H in an anisotropic trap, m = 1, odd in z: a lower bound from the local energy, built term by term

An electron moves at distance r from a charge 1 fixed at the origin, and at distance ρ from the z axis. A harmonic trap centred on the origin has frequency 0.04 along z and 0.01 across. E is the lowest level with angular momentum 1 about the z axis that is odd in z. In atomic units
  H = −∇²/2 + V, with V = −1/r + ρ²/20000 + z²/1250.
A large variational calculation gives E ≈ −0.0265845 (computed). The task is to prove a lower bound without a basis set.

The configurations are 0 ≤ ρ ≤ r, and V = −1/r + r²/1250 − 3ρ²/4000. The lowest state is unique and has no nodes beyond those that its symmetry forces, so it is χ times a function of r and ρ, where χ = (x + iy)z. As ∇²χ = 0, ∇²(χf) = χΔf, where Δf = ∇²f + 2∇χ·∇f/χ. Then
  |∇r|² = 1, |∇ρ|² = 1, ∇r·∇ρ = ρ/r, Δr = 6/r, Δρ = 3/ρ.

The local energy of φ = χ exp(−S) is
  W = Hφ/φ = V + ΔS/2 − |∇S|²/2.
For any state ψ of this form, integration by parts gives ⟨ψ|H − W|ψ⟩ = ∫|∇ψ − ψ∇φ/φ|²/2 ≥ 0, so E ≥ inf W (Barta's inequality). Here S must be finite inside the region. It may have cusps, but no kink across a surface, which would add a delta function to W. W is concave in the coefficients of S, so optimizing them is a convex problem with one constraint for each configuration, and only a few constraints are active. Adding a multiple of f to S changes W at the rate Δf/2 − ∇S·∇f. It can raise the best bound by at most its coefficient times the sum of these rates, weighted by the active constraints' Lagrange multipliers. Limits are for ε → 0⁺. Where W diverges, the constraint is that its leading coefficient is not negative, and the rates are those of that coefficient. The rates use the printed coefficients. Multipliers and optimized values are only computed. The multipliers add up to 1, apart from those where W diverges, and negligible ones are left out. “Proved” means that W ≥ the bound, with its denominators cleared, was verified rigorously for all configurations by Bernstein subdivision. Proved bounds are rounded down, and the gaps and their percentages come from the bounds and E as printed.

Start with S = αr, for which
  W = (3α − 1)/r − α²/2 + r²/1250 − 3ρ²/4000.
With α = 0.35, E ≥ −0.052 is proved, which leaves a gap of 0.025 to the computed E.
At the optimum, the active constraint is:
  (1) r = 8.5, ρ = 8.5 (perpendicular to the axis): multiplier 1
Constraint (1) lies on r = ρ, where
  W = (3α − 1)/ρ − α²/2 + ρ²/20000.

Each new term comes from a scan of simple ones, with constants sized from the variational wave function. Every candidate in turn is added, with all the coefficients roughly optimized, and one is picked by how much of the gap it closes, with a penalty for a long Δf. The other candidates shown are sampled afterwards, favouring those that gain, but leaving out any that beat it or nearly tie. Pairs of the candidates shown are tried too, though some may be skipped. A pair is kept only if it looks clearly better than those tried that include the term picked and have no tiny coefficient. The search also tries dropping a term that it added earlier, or changing any constant in it. These tries are reported only when they are adopted.

Round 1. About 90 candidates are tried for a term βf, including these:
  f = rρ²/(3 + r), Δf = 8r/(3 + r) + 10ρ²/(r(3 + r)) − 12ρ²/(3 + r)² + 2rρ²/(3 + r)³.
  f = rρ²/(10 + r), Δf = 8r/(10 + r) + 10ρ²/(r(10 + r)) − 12ρ²/(10 + r)² + 2rρ²/(10 + r)³.
  f = r(r² − ρ²)/(10 + r), Δf = 16r/(10 + r) − 10ρ²/(r(10 + r)) − 12r²/(10 + r)² + 12ρ²/(10 + r)² + 2r³/(10 + r)³ − 2rρ²/(10 + r)³.
  f = r²/(100 + r²), Δf = 14/(100 + r²) − 22r²/(100 + r²)² + 8r⁴/(100 + r²)³.
With all the coefficients optimized again:
  f | rate at (1) | best β | bound
  rρ²/(3 + r) | −1.2 | −0.0050 | −0.0456
  rρ²/(10 + r) | −0.51 | −0.0050 | −0.0491
  r(r² − ρ²)/(10 + r) | 1.4 | 0.016 | −0.0303
  r²/(100 + r²) | −0.0021 | −0.64 | −0.0505
Keep r(r² − ρ²)/(10 + r), so that S = αr + βr(r² − ρ²)/(10 + r).
With β = 0.016 and α = 0.373, E ≥ −0.0304 is proved, which leaves a gap of 0.0038.
At the optimum, the active constraints are:
  (1) r = 6.8, ρ = 6.8 (perpendicular to the axis): multiplier 0.81
  (2) r = 10.4, ρ = 0 (along the axis): multiplier 0.19
Constraint (2) lies on ρ = 0, where
  W = (3α − 1)/r + r²/1250 + 8βr/(10 + r) − 6βr²/(10 + r)² + βr³/(10 + r)³ − (α + 3βr²/(10 + r) − βr³/(10 + r)²)²/2.

Round 2. About 90 candidates are tried for a term γf, including these:
  f = ρ²/(3 + r)², Δf = 8/(3 + r)² − 20ρ²/(r(3 + r)³) + 6ρ²/(3 + r)⁴.
  f = ρ³/r², Δf = 15ρ/r² − 18ρ³/r⁴.
  f = r²ρ²/(100 + r²), Δf = 8r²/(100 + r²) + 22ρ²/(100 + r²) − 30r²ρ²/(100 + r²)² + 8r⁴ρ²/(100 + r²)³.
  f = r²/(20 + r²), Δf = 14/(20 + r²) − 22r²/(20 + r²)² + 8r⁴/(20 + r²)³.
With all the coefficients optimized again:
  f | rates at (1), (2) | weighted sum | best γ | bound
  ρ²/(3 + r)² | −0.032, 0.022 | −0.022 | −0.072 | −0.0292
  ρ³/r² | −0.59, 0 | −0.48 | −0.0033 | −0.0289
  r²ρ²/(100 + r²) | 0.67, 2.1 | 0.94 | 0.0019 | −0.0286
  r²/(20 + r²) | −0.0039, −0.010 | −0.0051 | −0.19 | −0.0294
Keep r²ρ²/(100 + r²), so that S = αr + βr(r² − ρ²)/(10 + r) + γr²ρ²/(100 + r²).
With γ = 0.002, β = 0.0173 and α = 0.3576, E ≥ −0.02861 is proved, which leaves a gap of 0.0020.
At the optimum, the active constraints are:
  (1) r = 5.8, ρ = 5.8 (perpendicular to the axis): multiplier 0.63
  (2) r = 12.7, ρ = 12.7 (perpendicular to the axis): multiplier 0.23
  (3) r = 12, ρ = 0 (along the axis): multiplier 0.14

Round 3. About 90 candidates are tried for a term δf, including these:
  f = rρ²/(20 + r²), Δf = 8r/(20 + r²) + 10ρ²/(r(20 + r²)) − 26rρ²/(20 + r²)² + 8r³ρ²/(20 + r²)³.
  f = ρ⁴/(3 + r)⁴, Δf = 24ρ²/(3 + r)⁴ − 56ρ⁴/(r(3 + r)⁵) + 20ρ⁴/(3 + r)⁶.
  f = rρ²/(3 + r).
  f = ρ⁴/r³, Δf = 24ρ²/r³ − 30ρ⁴/r⁵.
  f = ρ³/r².
  f = (r² − ρ²)/(3 + r), Δf = 6/(3 + r) − 10r/(3 + r)² + 10ρ²/(r(3 + r)²) + 2r²/(3 + r)³ − 2ρ²/(3 + r)³.
With all the coefficients optimized again:
  f | rates at (1), (2), (3) | weighted sum | best δ | bound
  rρ²/(20 + r²) | −0.14, −0.39, 0.29 | −0.14 | −0.0070 | −0.02801
  ρ⁴/(3 + r)⁴ | −0.028, −0.021, 0 | −0.022 | −0.083 | −0.02722
  rρ²/(3 + r) | 0.32, −5.1, 3.2 | −0.52 | −0.0016 | −0.02809
  ρ⁴/r³ | −0.89, −0.64, 0 | −0.71 | −0.0028 | −0.02721
  ρ³/r² | −0.63, −0.52, 0 | −0.52 | −0.0034 | −0.02713
  (r² − ρ²)/(3 + r) | 0.34, 0.19, −0.63 | 0.17 | 0.0077 | −0.02773
Keep ρ³/r², so that S = αr + βr(r² − ρ²)/(10 + r) + γr²ρ²/(100 + r²) + δρ³/r².
With δ = −0.0034, γ = 0.002, β = 0.01707 and α = 0.357, E ≥ −0.02716 is proved, which leaves a gap of 0.00058.
At the optimum, the active constraints are:
  (1) r = 5.87, ρ = 4.7 (at 53° to the axis): multiplier 0.66
  (2) r = 10, ρ = 3 (at 17° to the axis): multiplier 0.18
  (3) r = 14, ρ = 14 (perpendicular to the axis): multiplier 0.16

Round 4. Try other constants in the term r²ρ²/(100 + r²), written as r²ρ²/(k + r²):
  k = 20: −0.02715
  k = 50: −0.02700
  k = 300: −0.02770
  k = 500: −0.02799
Keep k = 50, so that S = αr + βr(r² − ρ²)/(10 + r) + γr²ρ²/(50 + r²) + δρ³/r².
With δ = −0.0045, γ = 0.00196, β = 0.01743 and α = 0.3531, E ≥ −0.02701 is proved, which leaves a gap of 0.00043.
At the optimum, the active constraints are:
  (1) r = 5.1, ρ = 3.8 (at 48° to the axis): multiplier 0.4
  (2) r = 11.4, ρ = 11.4 (perpendicular to the axis): multiplier 0.26
  (3) r = 7.7, ρ = 5.7 (at 48° to the axis): multiplier 0.24
  (4) r = 11.9, ρ = 2.4 (at 12° to the axis): multiplier 0.1

Round 5. About 80 candidates are tried for a term ηf, including these:
  f = ρ⁴/r², Δf = 24ρ²/r² − 22ρ⁴/r⁴.
  f = (r² − ρ²)²/(20 + r)², Δf = 2(4000r + 120r² + 280ρ² − r³ + 11rρ²)(r² − ρ²)/(r(20 + r)⁴).
  f = ρ³/(3 + r), Δf = 15ρ/(3 + r) − 12ρ³/(r(3 + r)²) + 2ρ³/(3 + r)³.
  f = ln(100 + r² − ρ²), Δf = 6/(100 + r² − ρ²) − 4r²/(100 + r² − ρ²)² + 4ρ²/(100 + r² − ρ²)².
  f = ρ⁴/(20 + r)⁴, Δf = 24ρ²/(20 + r)⁴ − 56ρ⁴/(r(20 + r)⁵) + 20ρ⁴/(20 + r)⁶.
With all the coefficients optimized again:
  f | rates at (1), (2), (3), (4) | weighted sum | best η | bound
  ρ⁴/r² | 2.2, −7.9, 1.7, 0.46 | −0.72 | −0.00012 | −0.02695
  (r² − ρ²)²/(20 + r)² | 0.097, 0, 0.081, −2.4 | −0.18 | −0.00091 | −0.02691
  ρ³/(3 + r) | 1.5, −5.1, 1.0, 1.1 | −0.38 | −0.00031 | −0.02693
  ln(100 + r² − ρ²) | 0.0076, 0.03, −0.0067, −0.053 | 0.0039 | 0.043 | −0.02689
  ρ⁴/(20 + r)⁴ | 0.00021, −0.0011, 0.00021, 0.000063 | −0.00015 | −0.85 | −0.02693
Keep ln(100 + r² − ρ²), so that S = αr + βr(r² − ρ²)/(10 + r) + γr²ρ²/(50 + r²) + δρ³/r² + η ln(100 + r² − ρ²).
With η = 0.04, δ = −0.0027, γ = 0.00205, β = 0.01731 and α = 0.3503, E ≥ −0.0269 is proved, which leaves a gap of 0.00032.

In all, S = 0.3503r + 0.01731r(r² − ρ²)/(10 + r) + 0.00205r²ρ²/(50 + r²) − 0.0027ρ³/r² + 0.04 ln(100 + r² − ρ²)
gives E ≥ −0.0269. The gap is 1.2% of the first one. Optimized, all the terms give −0.02689, and leaving out one that was added earlier would give:
  without r(r² − ρ²)/(10 + r): −0.0333
  without r²ρ²/(50 + r²): −0.0289
  without ρ³/r²: −0.02720